Raising a 2-RDM bound without knowing the answer: 10 electrons in 8 orbitals of the cation CC(=[OH+])C=N

The cation C₃H₆NO⁺ (SMILES CC(=[OH+])C=N, with its heavy atoms numbered from the left). Bond lengths in Å: C2–O 1.27; C2–C4 1.48. We keep 10 electrons in 8 localized RHF/6-31G orbitals, and freeze the other 28. Filled in the mean field: 1 = σ(C2–O), 2 = σ(C2–C4), 3 = sp(O), 4 = π(C2–O), 5 = sp(N). Empty: 6 = π*(C2–O), 7 = σ*(C2–C4), 8 = σ*(C2–O).

H = Σ h_pq E_pq + ½ Σ (pq|rs)(E_pq E_rs − δ_qr E_ps), where E_pq = a_p†a_q + b_p†b_q, and a and b annihilate up and down electrons. Our bounds are for this finite model, defined by these rounded integrals, with h_pq = h_qp, (pq|rs) = (qp|rs) = (rs|pq) and all others zero. Repulsion integrals under 15 were replaced by their mean field. All energies are in millihartree.
h11 = −5934, h22 = −4431, h33 = −5211, h44 = −4957, h55 = −3037, h66 = −4013, h77 = −3354, h88 = −4350, h12 = −136, h13 = −251, h15 = 2, h17 = −48, h18 = 432, h23 = −32, h25 = −29, h27 = −334, h28 = −199, h35 = 1, h37 = 94, h38 = 127, h45 = 2, h46 = 345, h57 = 33, h78 = −75
(11|11) = 879, (11|22) = 418, (11|33) = 613, (11|44) = 646, (11|55) = 177, (11|66) = 526, (11|77) = 409, (11|88) = 754, (22|22) = 723, (22|33) = 294, (22|44) = 325, (22|55) = 281, (22|66) = 483, (22|77) = 649, (22|88) = 457, (33|33) = 902, (33|44) = 659, (33|55) = 149, (33|66) = 396, (33|77) = 288, (33|88) = 561, (44|44) = 668, (44|55) = 162, (44|66) = 443, (44|77) = 316, (44|88) = 578, (55|55) = 757, (55|66) = 218, (55|77) = 299, (55|88) = 192, (66|66) = 554, (66|77) = 462, (66|88) = 544, (77|77) = 638, (77|88) = 445, (88|88) = 714
(13|13) = 38, (14|14) = 68, (16|16) = 23, (18|18) = 182, (26|26) = 34, (27|27) = 154, (28|28) = 24, (34|34) = 68, (36|36) = 18, (38|38) = 36, (46|46) = 100, (48|48) = 29, (67|67) = 28, (68|68) = 41, (78|78) = 25
(11|18) = −94, (11|27) = 98, (11|28) = 39, (11|38) = −47, (11|46) = −61, (11|57) = −19, (22|12) = 15, (22|17) = 24, (22|18) = 83, (22|23) = −15, (22|25) = −15, (22|27) = 18, (22|38) = −29, (22|46) = 71, (22|57) = −26, (22|78) = 15, (33|13) = 46, (33|18) = −166, (33|27) = 38, (33|28) = 32, (33|37) = −47, (33|46) = −161, (33|78) = 19, (44|13) = 22, (44|18) = −129, (44|27) = 56, (44|28) = 29, (44|37) = −24, (44|46) = −131, (55|18) = 21, (55|27) = −35, (55|46) = 27, (55|57) = 57, (66|18) = 53, (66|25) = −16, (66|27) = 107, (66|38) = −32, (66|46) = 44, (66|57) = −20, (77|17) = 19, (77|18) = 79, (77|37) = 16, (77|38) = −28, (77|46) = 64, (77|57) = −24, (88|18) = −37, (88|25) = −16, (88|27) = 113, (88|28) = 25, (88|38) = −39, (88|46) = −29, (88|57) = −21
(13|18) = −24, (13|38) = −23, (14|34) = 34, (14|36) = −20, (14|48) = −21, (14|68) = 39, (16|48) = 21, (16|68) = 18, (17|78) = 15, (18|27) = 36, (18|37) = 17, (18|46) = 104, (26|67) = 29, (26|68) = 17, (27|46) = 24, (28|78) = 21, (34|36) = −34, (38|46) = −15

We want a good lower bound on the energy E of the lowest singlet, and will compare with a trial state only at the end. The variational 2-RDM (two-electron reduced density matrix) lower bound, or bootstrap, is a semidefinite program. Its unknowns are the one- and two-body moments (expectation values), and it minimizes ⟨H⟩ under conditions that the true state meets. The moments that it finds, the minimizer, need not be those of any state. They can be taken real, and averaged over spin rotations. We start with the sum rules ⟨N⟩ = 10, ⟨E_pq N⟩ = 10⟨E_pq⟩ and ⟨S²⟩ = 0, and with ⟨O†O⟩ ≥ 0 for every O that removes two electrons (the P condition), adds two (Q) or moves one (G). At each step we try further conditions, going on to larger ones, up to a limit, if none gains much. We shortlist them by their results, and from that list keep the cheapest that gains at least nine tenths as much as the best.

For orbital 1, say, α1 = a1†a1, β1 = b1†b1, α1′ = 1 − α1, n1 = E11, m1 = 2 − n1, S1 is its spin, and z1, s1 and d1 project on zero, single and double occupation. Numbers are computed in floating point unless they are called proved. Proved bounds are rounded outwards. Unproved energies and gains can be off by 1 in their last digit, as we round them so that they add up. Working uses the printed numbers, an expectation value given without working uses the unrounded moments, and a 0 may be a small number rounded.

Step 1. P, Q and G give −28721.765. We show a few of the moments, rounded, in units of 10⁻⁴.
moment | meaning | minimizer
n6 | electrons in π*(C2–O) | 392
m4 | holes in π(C2–O) | 373
n8 | electrons in σ*(C2–O) | 207
m4n6 | holes in π(C2–O) times electrons in π*(C2–O) | 576
m1n8 | holes in σ(C2–O) times electrons in σ*(C2–O) | 269
m2n7 | holes in σ(C2–C4) times electrons in σ*(C2–C4) | 265
S4·S6 | spin correlation of π(C2–O) and π*(C2–O) | −111
S1·S8 | spin correlation of σ(C2–O) and σ*(C2–O) | −67
S1·S4 | spin correlation of σ(C2–O) and π(C2–O) | −37
E64² | a pair from π(C2–O) to π*(C2–O) | −1845
E81E64 | electrons from σ(C2–O) to σ*(C2–O) and from π(C2–O) to π*(C2–O) | −1807
E72² | a pair from σ(C2–C4) to σ*(C2–C4) | −1513

Erdahl's T1 condition is ⟨O†O + OO†⟩ ≥ 0 for any sum O of products of three annihilators. The three-body terms cancel. T2 is like T1, but for products of a creator followed by two annihilators. The negative eigenvalues of the whole T1 matrix, over spin orbitals, add up to −793 in those units, with most weight on products of the orbitals 267 (11%), 148 (8%), 127 (7%) and 247 (4%). Those of T2 add up to −4185, led by 4†27 (3%), 2†26 (3%), 6†27 (2%) and 8†27 (2%).

To find the numbered tests, we scan thousands of simple inequalities at the minimizer, and pick a few that it breaks, favouring short ones with a large estimated gain.

(1) The spin of σ*(C2–O) can couple to σ*(C2–C4) only while that holds one electron, and S7·S8 is −¾ in a singlet and ¼ in a triplet. So S7·S8 ≤ ¼ s7.
⟨¼ s7 − S7·S8⟩ = ¼(14) − 12 = −8.5, which is impossible.

(2) The spin of σ(C2–C4) can't pair fully with σ*(C2–C4) and σ*(C2–O) at once. They have spin j ≤ 1, and its product with a spin ½ is at least −(j + 1)/2. So S2·(S7 + S8) ≥ −s2.
⟨s2 + S2·S7 + S2·S8⟩ = 4 + (−3) + (−6) = −5, which is impossible.

(3) An odd number of electrons in σ(C2–C4), π*(C2–O) and σ*(C2–C4) leaves a net spin. With Y = m2 − n6 − n7 + 1 and T = S2 + S6 + S7, Y + 2Tz is odd, so its square is at least 1, and averaging over rotations gives 3Y² + 4T² ≥ 3.
⟨Y²⟩ = ⟨1 + 3 m2 − n6 − n7 + 2 z2 + 2 d6 + 2 d7 − 2 m2n6 − 2 m2n7 + 2 n6n7⟩ = 10000 + 3(145) − 392 − 135 + 2(71) + 2(111) + 2(60) − 2(167) − 2(265) + 2(118) = 9764
⟨T²⟩ = ⟨¾ s2 + ¾ s6 + ¾ s7 + 2 S2·S6 + 2 S2·S7 + 2 S6·S7⟩ = ¾(4) + ¾(170) + ¾(14) + 2(2) + 2(−3) + 2(−8) = 123
⟨3Y² + 4T² − 3⟩ = 3(9764) + 4(123) − 30000 = −216, which is impossible.

Braces limit O to some orbitals. Three sets in braces give the orbitals for each of O's three factors. Doublet or quartet limits O to that spin. We can ask that a few orbitals have a positive reduced density matrix, with only the electron numbers and spins that the other orbitals can complete. Its higher moments are new unknowns, shared with any other condition on those orbitals.
A condition's cost is its number of Lagrange multipliers: one for an equation or inequality, and r(r + 1)/2 for each spin block with r rows, which makes 6304 for P, Q and G. Its least eigenvalue is that of its matrix at the current minimizer, in the moments' units, with a row for each distinct product of operators. Its gain is the rise in the bound when we add it and solve again. A density matrix has a row for each allowed state. Higher moments are chosen to make the least eigenvalue as large as possible, even where kept conditions share them.
To search for good orbitals for a type of condition, we estimate the gains of many choices, solve with up to three of the most promising, and list the best. Other candidates may just take the orbitals of a numbered test. In all we solve with 13 conditions, and list 10.
condition | cost | least eigenvalue | gain
(3) alone | 1 | – | 0.169
(1) alone | 1 | – | 0.038
(3) for every choice of orbitals | 56 | – | 0.246
(1) for every choice of orbitals | 56 | – | 0.045
density matrix of {2,7,8} | 105 | −2.2 | 0.386
quartet T2 on {2,7,8}†{2,6,7}{4,6,7} | 171 | −15 | 0.524
quartet T1 on {1,2,4,6,7,8} | 210 | −9.6 | 0.395
T1 on {2,4,6,7} | 220 | −22 | 0.611
T1 on {2}{2,7,8}{1,4,6,7,8} | 259 | −12 | 0.532
density matrices of {2,4,7}, {2,6,7}, {2,6,8} and {2,7,8} | 420 | −3.1 | 1.067
We keep the density matrices of {2,4,7}, {2,6,7}, {2,6,8} and {2,7,8}, and the bound rises to −28720.698.

Step 2. The unit is now 10⁻⁵. From here on we mostly pick moments that have changed a lot, or that a test below depends on.
moment | meaning | last minimizer | minimizer
m1 | holes in σ(C2–O) | 1846 | 1819
m2m4 | holes in σ(C2–C4) times holes in π(C2–O) | 1523 | 307
n6n7 | electrons in π*(C2–O) times electrons in σ*(C2–C4) | 1183 | 413
n7n8 | electrons in σ*(C2–C4) times electrons in σ*(C2–O) | 1294 | 301
E81 | an electron from σ(C2–O) to σ*(C2–O) | −1671 | −1655

The negative eigenvalues of T1 add up to −2819, led by 267 (9%), 168 (8%), 247 (7%) and 148 (4%). Those of T2 add up to −17123, led by 6†27 (3%), 2†26 (2%), 6†18 (2%) and 1†27 (2%).

(4) W = 8 S1·S8 + 5 S1·S4 vanishes unless σ(C2–O) has an unpaired electron. If only orbital 8 has one too, W ≥ −6, and if only 4 has, W ≥ −15/4. If both have, W is 13/4 in the quartet and −27/4 or ¼ in the doublets. So W ≥ −(27/4) s1.
⟨(27/4) s1 + 8 S1·S8 + 5 S1·S4⟩ = (27/4)(1032) + 8(−671) + 5(−365) = −227, which is impossible.

(5) An odd number of electrons in σ(C2–C4), sp(N), π*(C2–O) and σ*(C2–C4) leaves a net spin. With Y = m2 + m5 − n6 − n7 + 1 and T = S2 + S5 + S6 + S7, Y + 2Tz is odd, so 3Y² + 4T² ≥ 3.
⟨Y²⟩ = ⟨1 + 3 m2 + 3 m5 − n6 − n7 + 2 z2 + 2 z5 + 2 d6 + 2 d7 + 2 m2m5 − 2 m2n6 − 2 m2n7 − 2 m5n6 − 2 m5n7 + 2 n6n7⟩ = 100000 + 3(1434) + 3(44) − 3791 − 1279 + 2(656) + 2(1) + 2(1077) + 2(583) + 2(9) − 2(730) − 2(2448) − 2(72) − 2(55) + 2(413) = 98232
⟨T²⟩ = ⟨¾ s2 + ¾ s5 + ¾ s6 + ¾ s7 + 2 S2·S5 + 2 S2·S6 + 2 S2·S7 + 2 S5·S6 + 2 S5·S7 + 2 S6·S7⟩ = ¾(123) + ¾(43) + ¾(1636) + ¾(113) + 2(−2) + 2(−15) + 2(−60) + 2(−9) + 2(−19) + 2(−3) ≈ 1220
⟨3Y² + 4T² − 3⟩ = 3(98232) + 4(1220) − 300000 = −424, which is impossible.

We solve with 12 conditions, and list 8.
condition | cost | least eigenvalue | gain
(4) alone | 1 | – | 0.016
density matrix of {1,4,8} | 105 | −1.4 | 0.066
T1 on {2,6,7,8} | 220 | −29 | 0.114
density matrices of {1,2,7}, {1,2,8}, {1,3,8} and {4,6,8} | 420 | −5.7 | 0.265
quartet T2 on {1,2,3,4,6,8}†{1,6,8}{4,6,8} | 666 | −76 | 0.387
density matrix of {2,5,6,7} | 902 | −0.50 | 0.109
density matrix of {1,4,6,8} | 902 | −2.3 | 0.622
T1 on {2,7}{6,7,8}{2,4,5,6,8} | 925 | −50 | 0.205
We keep the density matrix of {1,4,6,8}, and the bound rises to −28720.076.

Step 3.
moment | meaning | last minimizer | minimizer
m3 | holes in sp(O) | 261 | 253
n6n8 | electrons in π*(C2–O) times electrons in σ*(C2–O) | 1558 | 1310
S1·S3 | spin correlation of σ(C2–O) and sp(O) | 1 | −15
S1·S4 | spin correlation of σ(C2–O) and π(C2–O) | −365 | −294
E64² | a pair from π(C2–O) to π*(C2–O) | −17950 | −18322

The negative eigenvalues of T1 add up to −2042, led by 247 (12%), 267 (10%), 127 (7%) and 168 (7%). Those of T2 add up to −11530, led by 6†27 (4%), 2†26 (3%), 2†27 (2%) and 2†28 (2%).

(6) This tests the amplitude for moving an electron from σ(C2–O) to sp(O) with the T2 operators u = b3†a1a3, v = b7†a1a7, w = b1†a1a3 and x = b7†a2a8, writing (u,v) for ⟨u†v + vu†⟩.
(u,u) = ⟨α1α3β3′ + α1′α3′β3⟩ = ⟨½ m3 − z3 + ⅔ S1·S3⟩ = ½(253) − 59 + ⅔(−15) = 57.5
(v,v) = ⟨α1α7β7′ + α1′α7′β7⟩ = ⟨½ n7 − d7 + ⅔ S1·S7⟩ = ½(1281) − 579 + ⅔(−9) = 55.5
(w,w) = ⟨α1β1′α3 + α1′β1α3′⟩ = ⟨½ m1 − z1 + ⅔ S1·S3⟩ = ½(1810) − 387 + ⅔(−15) = 508
(x,x) = ⟨α2β7′α8 + α2′β7α8′⟩ = ⟨½ n8 + ¼ m2n7 − ¼ m2n8 − ¼ n7n8 + ⅓ S2·S7 + ⅓ S2·S8 + ⅓ S7·S8⟩ = ½(2019) + ¼(2429) − ¼(347) − ¼(271) + ⅓(−64) + ⅓(−26) + ⅓(20) ≈ 1439
(u,v) = ⟨−a3†b7†b3a7⟩ = ⟨⅔ S3·S7⟩ = ⅔(−36) = −24
(u,w) = ⟨−b3†b1 + b3†b1α1′ + b3†b1α3′⟩ = ⟨−½ E31 + ½ m3E31 + ½ E31m1⟩ = −½(434) + ½(41) + ½(77) = −158
(u,x) = 0
(v,w) = ⟨−a3†b7†b1a7⟩ = ⟨−⅙ E31n7 − ⅓ E71E37⟩ = −⅙(31) − ⅓(−9) ≈ −2.2
(v,x) = ⟨a2†a8†a7a1⟩ = ⟨⅙ E21E87 − ⅙ E81E27⟩ = ⅙(−512) − ⅙(1033) = −257.5
(w,x) = 0
For O = 6u + 6v + 2w + x, (O,O) = 36(57.5) + 36(55.5) + 4(508) + 1439 + 72(−24) + 24(−158) + 12(0) + 24(−2.2) + 12(−257.5) + 4(0) ≈ −1124, which is impossible.

We solve with 19 conditions, and list 12.
condition | cost | least eigenvalue | gain
(6) with any coefficients | 10 | −15 | 0.019
quartet T1 on {2,3,4,6,7,8} | 210 | −26 | 0.096
density matrices of {1,2,3}, {1,2,7} and {2,3,7} | 315 | −3.4 | 0.239
quartet T2 on {1,2,3,4,6,8}†{1,6,8}{4,6,8} | 666 | −29 | 0.066
T2 on {1,3,7}†{1,2}{3,7,8} | 837 | −21 | 0.029
T1 on {2,4,6,7,8} | 875 | −47 | 0.120
quartet T2 on {2,6,7}†{1,4,6,7,8}{2,4,6,7,8} | 1035 | −49 | 0.166
T1 on {2,7}{2,3,4,6,8}{3,4,6,7,8} | 1411 | −39 | 0.188
density matrices of {1,2,3,7} and {2,6,7,8} | 1804 | −1.4 | 0.692
T1 on {1,2,4,6,7,8} | 2695 | −63 | 0.268
quartet T2 on {1,2,6,7,8}†{1,4,6,7,8}{2,4,6,7,8} | 2850 | −79 | 0.338
T1 on {2,6,8}{1,4,6,7}{1,2,3,4,7,8} | 3951 | −71 | 0.341
We keep the density matrices of {1,2,3,7} and {2,6,7,8}, and the bound rises to −28719.384.

We stop here, as the program now has too many unknowns.

How much is still missing? The bound has risen by 2.381, while the sum of T2's negative eigenvalues, in units of 10⁻⁴, has gone from −4185 to −565. But that sum can't see what T2 itself misses, so a small one doesn't mean a small gap. To know, we need an upper bound.
A configuration lists the number of electrons in each orbital. The upper bound comes from a trial state, here the lowest singlet eigenvector, at −28717.968. Its main configurations, with their weights rounded down, are 22222000 96.5%, 12212101 0.83%, 22202200 0.77%, 22212100 0.53%, 20222020 0.52%, 02222002 0.34%. So the gap was 3.797 and is now 1.416, with 63% of it closed.

T2′ extends T2 by letting each of its two squares add its own single annihilators, on any of the same orbitals, to O.
These three additions cost 3126. Leaving out each addition in turn would lose 0.001, 0.569 and 0.692. For comparison, P, Q and G would leave 1.484 with all of T1 at a cost of 15792, or 0.125 with all of T2′ at a cost of 164856.

For the conditions that we kept, the Lagrange multipliers write H as a constant plus terms with nonnegative expectation values (a sum-of-squares certificate, too long to print). Rounding them and the trial state, checking in exact arithmetic and rounding the result outwards proves −28719.386 ≤ E ≤ −28717.967.
Evaluating the certificate in the trial state shows where the remaining gap is, rounded so as to add up: 0.043 in P, 0.195 in Q, 0.753 in G, 0.009 in the density matrices of {2,4,7}, {2,6,7}, {2,6,8} and {2,7,8}, 0.129 in the density matrix of {1,4,6,8} and 0.287 in the density matrices of {1,2,3,7} and {2,6,7,8}.